A lower bound worked in full for AlH₂ with Al–H1 at 2.7 Å, (3e, 4o)

The model geometry is C2v, with these bond lengths in Å: each Al–H 1.61. Angle: H1–Al–H2 118°. From there Al–H1 is set to 2.7 Å, the pieces moving rigidly. H is the Coulomb Hamiltonian of 3 electrons in the 4 natural orbitals of a ²A′ CASSCF/cc-pVDZ solution, with 6 inner orbitals (5 a′, 1 a″) kept full.

Orbitals (Cs labels; main atomic weights):
1 (a′): σ(Al–H1); Al 3s 59%, Al 3p 22%
2 (a′): σ*(Al–H1); H1 1s 70%, Al 3p 16%
3 (a′): σ*(Al–H1); Al 3p 79%, H1 1s 12%
4 (a″): Al 3pπ

With E_pq = Σ_σ a†_pσ a_qσ, and leaving out the constant energy of the nuclei and inner orbitals, H = Σ h_pq E_pq + ½ Σ (pq|rs)(E_pq E_rs − δ_qr E_ps). The integrals below, rounded to whole millihartrees (mEh), define this finite model, whose lower bounds say nothing about the continuum. Those not related to them by permutation symmetry are zero.
h₁₁ = −921, h₂₂ = −868, h₃₃ = −680, h₄₄ = −677, h₁₂ = −63, h₁₃ = −35, h₂₃ = 23
(11|11) = 330, (22|22) = 429, (33|33) = 338, (44|44) = 373, (11|22) = 289, (11|33) = 321, (11|44) = 323, (22|33) = 291, (22|44) = 231, (33|44) = 307
(12|12) = 88, (13|13) = 60, (14|14) = 67, (23|23) = 71, (24|24) = 18, (34|34) = 20
(11|12) = −15, (11|13) = 21, (11|23) = 1, (12|13) = 5, (12|22) = 96, (12|23) = −72, (12|33) = −11, (12|44) = −58, (13|22) = −20, (13|23) = −6, (13|33) = 16, (13|44) = 19, (14|24) = −32, (14|34) = 8, (22|23) = −92, (23|33) = 5, (23|44) = 32, (24|34) = 3

Enclose its lowest doublet energy E by a trial state and a certificate short enough to check.

Energy bounds are rounded outwards (lower ones down, upper ones up), and floors on eigenvalues and the certificate's constant are rounded down. Gaps come from the printed energies.

The determinant Φ with occupations |2100⟩ has E₀ = 2h₁₁ + h₂₂ + (11|11) + 2(11|22) − (12|12) = −1890. These orthogonal functions have its spin:
E₂₁E₃₂Φ, with squared norm 2 and coupling to Φ −h₁₃ − (11|13) + 2(12|23) − (13|22) = −110
E₃₁²Φ/2, with coupling to Φ (13|13) = 60, lies −2h₁₁ + 2h₃₃ − (11|11) + (33|33) − 2(11|22) + 2(22|33) + (12|12) − (23|23) = 511 above it
E₄₁²Φ/2, with coupling to Φ (14|14) = 67
E₄₁E₄₂Φ, with coupling to Φ (14|24) = −32
E₂₁Φ, with coupling to Φ h₁₂ + (11|12) + (12|22) = 18
On Φ and these, H − E₀ has the lower triangle [0; −110, 689; 60, 111, 511; 67, −8, 20, 485; −32, 3, 0, 147, 567; 18, −78, −6, −32, 18, 152]. The coefficients 1, 0.15, −0.14, −0.15, 0.09, −0.07 give E ≤ −1890 − 43.1403/1.1001 ≤ −1929.21. Full CI, which is numerically exact, gives E ≤ −1934.789, so the correlation energy E₀ − E is 44.789 mEh.

On 3 electrons, H is a sum over pairs of K = (h + h′)/2 + v, where h and h′ act on the pair's two electrons and v is their repulsion. A doublet has on average 1.5 singlet and 1.5 triplet pairs. Each costs at least K's lowest eigenvalue for its spin (the D condition). The normalized pair 11 has 2×(−921)/2 + 330 = −591.0, and 12 has (−921 − 868)/2 + 289 ± 88. Here are K's blocks, as rounded lower triangles, each with a floor on its eigenvalues that was proved by exact elimination.
Singlet 11, 12, 13, 22, 23, 33, 44: [−591.0; −65.8, −517.5; 4.9, 17.5, −419.5; 88.0, 91.2, −101.8, −439.0; 7.1, −109.5, −48.5, −113.8, −412.0; 60.0, −8.5, −2.1, 71.0, 23.3, −342.0; 67.0, −45.3, 11.3, 18.0, 4.2, 20.0, −304.0] ≥ −704.8
Singlet 14, 24, 34: [−409.0; −121.5, −523.5; 9.5, 46.5, −351.5] ≥ −608.3
Triplet 12, 13, 23: [−693.5; 7.5, −539.5; −34.5, −36.5, −554.0] ≥ −701.6
Triplet 14, 24, 34: [−543.0; −57.5, −559.5; −6.5, 40.5, −391.5] ≥ −612.7
So E ≥ −1.5×704.8 − 1.5×701.6 = −2109.6, a gap of 390% of the correlation energy.

Holes give the Q condition. The full shell has the Fock elements F₁₁ = −921 + 330 + 2×289 − 88 + 2×321 − 60 + 2×323 − 67 = 1060, F₂₂ = −868 + 429 + 2×289 − 88 + 2×291 − 71 + 2×231 − 18 = 1006, F₃₃ = −680 + 338 + 2×321 − 60 + 2×291 − 71 + 2×307 − 20 = 1345, F₄₄ = −677 + 373 + 2×323 − 67 + 2×231 − 18 + 2×307 − 20 = 1313, F₁₂ = −82, F₁₃ = 64 and F₂₃ = −6, and the energy tr(h + F) = 1578. Its 5 holes have −F for h and the same repulsion, and form 4 singlet and 6 triplet pairs.
Singlet 11, 12, 13, 22, 23, 33, 44: [−200.0; 7.8, −139.5; 7.1, 7.5, −220.3; 88.0, 164.8, −101.8, −74.0; 7.1, −108.0, 3.5, −128.0, −225.8; 60.0, −8.5, 0, 71.0, 9.2, −334.5; 67.0, −45.3, 11.3, 18.0, 4.2, 20.0, −283.5] ≥ −390.8
Singlet 14, 24, 34: [−203.3; −69.5, −330.8; 11.0, 36.5, −337.5] ≥ −389.2
Triplet 12, 13, 23: [−315.5; −2.5, −340.3; −36.0, 15.5, −367.8] ≥ −389.5
Triplet 14, 24, 34: [−337.3; −5.5, −366.8; −5.0, 30.5, −377.5] ≥ −403.2
So E ≥ 1578 − 4×390.8 − 6×403.2 = −2404.4, a gap of 1048%.

Subtracting squares first does better. Let γ_pq = ⟨E_pq⟩ and Γ_pq,rs = Σ_στ ⟨a†_pσ a†_qτ a_sτ a_rσ⟩ = Γ_qp,sr = Γ_rs,pq in a real state, so that ⟨H⟩ = Σ h_pq γ_pq + ½ Σ (pr|qs) Γ_pq,rs. ‖B‖² is ⟨B†B⟩ summed over any spin components, P†_pq = a†_p↑a†_q↓ + a†_q↑a†_p↓ (one term if p = q), and σ_pq = a†_p σ a_q with Pauli's matrices.
s₁ = ‖P†₂₂ + 0.82P†₁₂ − 0.25P†₂₃ − 0.07P†₄₄‖² = 2.4747 − 0.6724γ₁₁ − 1.7349γ₂₂ − 0.0625γ₃₃ − 0.0049γ₄₄ − 1.64γ₁₂ + 0.41γ₁₃ + 0.5γ₂₃ + 0.6724Γ₁₂,₁₂ + 0.6724Γ₁₂,₂₁ + 0.5Γ₂₂,₂₂ + 0.0625Γ₂₃,₂₃ + 0.0625Γ₂₃,₃₂ + 0.00245Γ₄₄,₄₄ + 1.64Γ₁₂,₂₂ − 0.41Γ₁₂,₂₃ − 0.41Γ₁₂,₃₂ − 0.1148Γ₁₂,₄₄ − 0.5Γ₂₂,₂₃ − 0.07Γ₂₂,₄₄ + 0.035Γ₂₃,₄₄
s₂ = ‖P†₂₂ + 0.88P†₁₁ + 0.15P†₄₄ + 0.14P†₃₃‖² = 1.8165 − 0.7744γ₁₁ − γ₂₂ − 0.0196γ₃₃ − 0.0225γ₄₄ + 0.3872Γ₁₁,₁₁ + 0.5Γ₂₂,₂₂ + 0.0098Γ₃₃,₃₃ + 0.01125Γ₄₄,₄₄ + 0.88Γ₁₁,₂₂ + 0.1232Γ₁₁,₃₃ + 0.132Γ₁₁,₄₄ + 0.14Γ₂₂,₃₃ + 0.15Γ₂₂,₄₄ + 0.021Γ₃₃,₄₄
s₃ = ‖E₁₂ − 0.33E₃₂ + 0.21E₁₃ + 0.06E₃₁‖² = 0.0036γ₁₁ + 1.1089γ₂₂ + 0.0441γ₃₃ − 0.0396γ₁₂ + 0.42γ₂₃ + Γ₁₂,₂₁ + 0.0477Γ₁₃,₃₁ + 0.1089Γ₂₃,₃₂ + 0.12Γ₁₁,₂₃ + 0.0252Γ₁₁,₃₃ − 0.66Γ₁₂,₂₃ + 0.42Γ₁₂,₃₁ − 0.1386Γ₁₂,₃₃ − 0.0396Γ₁₃,₃₂
s₄ = ‖σ₁₃ + 0.19σ₂₂ + 0.17σ₁₁ − 0.15σ₃₁‖² = 0.1542γ₁₁ + 0.1083γ₂₂ + 3γ₃₃ + 1.02γ₁₃ − 0.0867Γ₁₁,₁₁ − 0.0646Γ₁₂,₁₂ − 0.1292Γ₁₂,₂₁ − 2.045Γ₁₃,₁₃ − 1.0225Γ₁₃,₃₁ − 0.1083Γ₂₂,₂₂ − 0.867Γ₁₁,₁₃ + 0.9Γ₁₁,₃₃ − 0.646Γ₁₂,₂₃ − 0.323Γ₁₂,₃₂
s₅ = ‖E₁₄ + 0.19E₄₁ − 0.1E₄₂‖² = 0.0361γ₁₁ + 0.01γ₂₂ + γ₄₄ − 0.038γ₁₂ + 1.0361Γ₁₄,₄₁ + 0.01Γ₂₄,₄₂ + 0.38Γ₁₁,₄₄ − 0.2Γ₁₂,₄₄ − 0.038Γ₁₄,₄₂

In ⟨H⟩ − 97.6s₁ − 88.5s₂ − 39s₃ − 26.4s₄ − 37.8s₅, these coefficients change:
constant: −2.4747×97.6 − 1.8165×88.5 ≥ −402.3
γ₁₁: −921 + 0.6724×97.6 + 0.7744×88.5 − 0.0036×39 − 0.1542×26.4 − 0.0361×37.8 ≈ −792.42
γ₂₂: −868 + 1.7349×97.6 + 88.5 − 1.1089×39 − 0.1083×26.4 − 0.01×37.8 ≈ −656.66
γ₃₃: −680 + 0.0625×97.6 + 0.0196×88.5 − 0.0441×39 − 3×26.4 ≈ −753.09
γ₄₄: −677 + 0.0049×97.6 + 0.0225×88.5 − 37.8 ≈ −712.33
γ₁₂: −126 + 1.64×97.6 + 0.0396×39 + 0.038×37.8 ≈ 37.04
γ₁₃: −70 − 0.41×97.6 − 1.02×26.4 ≈ −136.94
γ₂₃: 46 − 0.5×97.6 − 0.42×39 = −19.18
Γ₁₁,₁₁: 165 − 0.3872×88.5 + 0.0867×26.4 ≈ 133.02
Γ₁₂,₁₂: 289 − 0.6724×97.6 + 0.0646×26.4 ≈ 225.08
Γ₁₂,₂₁: 88 − 0.6724×97.6 − 39 + 0.1292×26.4 ≈ −13.22
Γ₁₃,₁₃: 321 + 2.045×26.4 ≈ 374.99
Γ₁₃,₃₁: 60 − 0.0477×39 + 1.0225×26.4 ≈ 85.13
Γ₁₄,₄₁: 67 − 1.0361×37.8 ≈ 27.84
Γ₂₂,₂₂: 214.5 − 0.5×97.6 − 0.5×88.5 + 0.1083×26.4 ≈ 124.31
Γ₂₃,₂₃: 291 − 0.0625×97.6 = 284.9
Γ₂₃,₃₂: 71 − 0.0625×97.6 − 0.1089×39 ≈ 60.65
Γ₂₄,₄₂: 18 − 0.01×37.8 ≈ 17.62
Γ₃₃,₃₃: 169 − 0.0098×88.5 ≈ 168.13
Γ₄₄,₄₄: 186.5 − 0.00245×97.6 − 0.01125×88.5 ≈ 185.27
Γ₁₁,₁₃: 42 + 0.867×26.4 ≈ 64.89
Γ₁₁,₂₂: 88 − 0.88×88.5 = 10.12
Γ₁₁,₂₃: 10 − 0.12×39 = 5.32
Γ₁₁,₃₃: 60 − 0.1232×88.5 − 0.0252×39 − 0.9×26.4 ≈ 24.35
Γ₁₁,₄₄: 67 − 0.132×88.5 − 0.38×37.8 ≈ 40.95
Γ₁₂,₂₂: 192 − 1.64×97.6 ≈ 31.94
Γ₁₂,₂₃: −144 + 0.41×97.6 + 0.66×39 + 0.646×26.4 ≈ −61.19
Γ₁₂,₃₁: 10 − 0.42×39 = −6.38
Γ₁₂,₃₂: −40 + 0.41×97.6 + 0.323×26.4 ≈ 8.54
Γ₁₂,₃₃: −12 + 0.1386×39 ≈ −6.59
Γ₁₂,₄₄: −64 + 0.1148×97.6 + 0.2×37.8 ≈ −45.24
Γ₁₃,₃₂: −12 + 0.0396×39 ≈ −10.46
Γ₁₄,₄₂: −64 + 0.038×37.8 ≈ −62.56
Γ₂₂,₂₃: −184 + 0.5×97.6 = −135.2
Γ₂₂,₃₃: 71 − 0.14×88.5 = 58.61
Γ₂₂,₄₄: 18 + 0.07×97.6 − 0.15×88.5 ≈ 11.56
Γ₂₃,₄₄: 6 − 0.035×97.6 ≈ 2.58
Γ₃₃,₄₄: 20 − 0.021×88.5 ≈ 18.14
Sharing each, unrounded, among its equal moments gives new integrals, and a new K.
Singlet 11, 12, 13, 22, 23, 33, 44: [−526.37; −8.12, −512.67; −2.53, −6.99, −312.63; 10.12, 35.68, −101.82, −408.04; 3.76, −60.56, −6.97, −102.38, −359.32; 24.35, −4.66, −25.79, 58.61, 0.29, −416.82; 40.95, −31.99, 11.31, 11.56, 1.83, 18.14, −341.80] ≥ −538.53
Singlet 14, 24, 34: [−401.54; −80.02, −435.87; −7.24, 30.21, −405.71] ≥ −504.33
Triplet 12, 13, 23: [−486.24; −0.61, −482.90; −0.63, 3.49, −480.62] ≥ −486.35
Triplet 14, 24, 34: [−457.21; −17.46, −471.12; −23.24, 24.21, −445.71] ≥ −486.37
So E ≥ −402.3 − 1.5×538.53 − 1.5×486.37 = −1939.65, a gap of 11%, and with the short trial state −1939.65 ≤ E ≤ −1929.21.

What each square buys, with the weights optimized afresh each time:
square | E ≥ with those up to it | E ≥ with all but it
s₁ | −1995.5 | −2030.1
s₂ | −1974.0 | −1988.2
s₃ | −1945.0 | −1964.6
s₄ | −1941.5 | −1943.6
s₅ | −1939.6 | −1941.5

A semidefinite program over all squares of aa, a†a† and a†a (DQG) certifies −1936.587 (a gap of 4.0%, in 0.04 s). Adding T1 and T2′, the sums of two squares of cubic operators whose three-electron terms cancel, gives −1934.790 (exact but for rounding).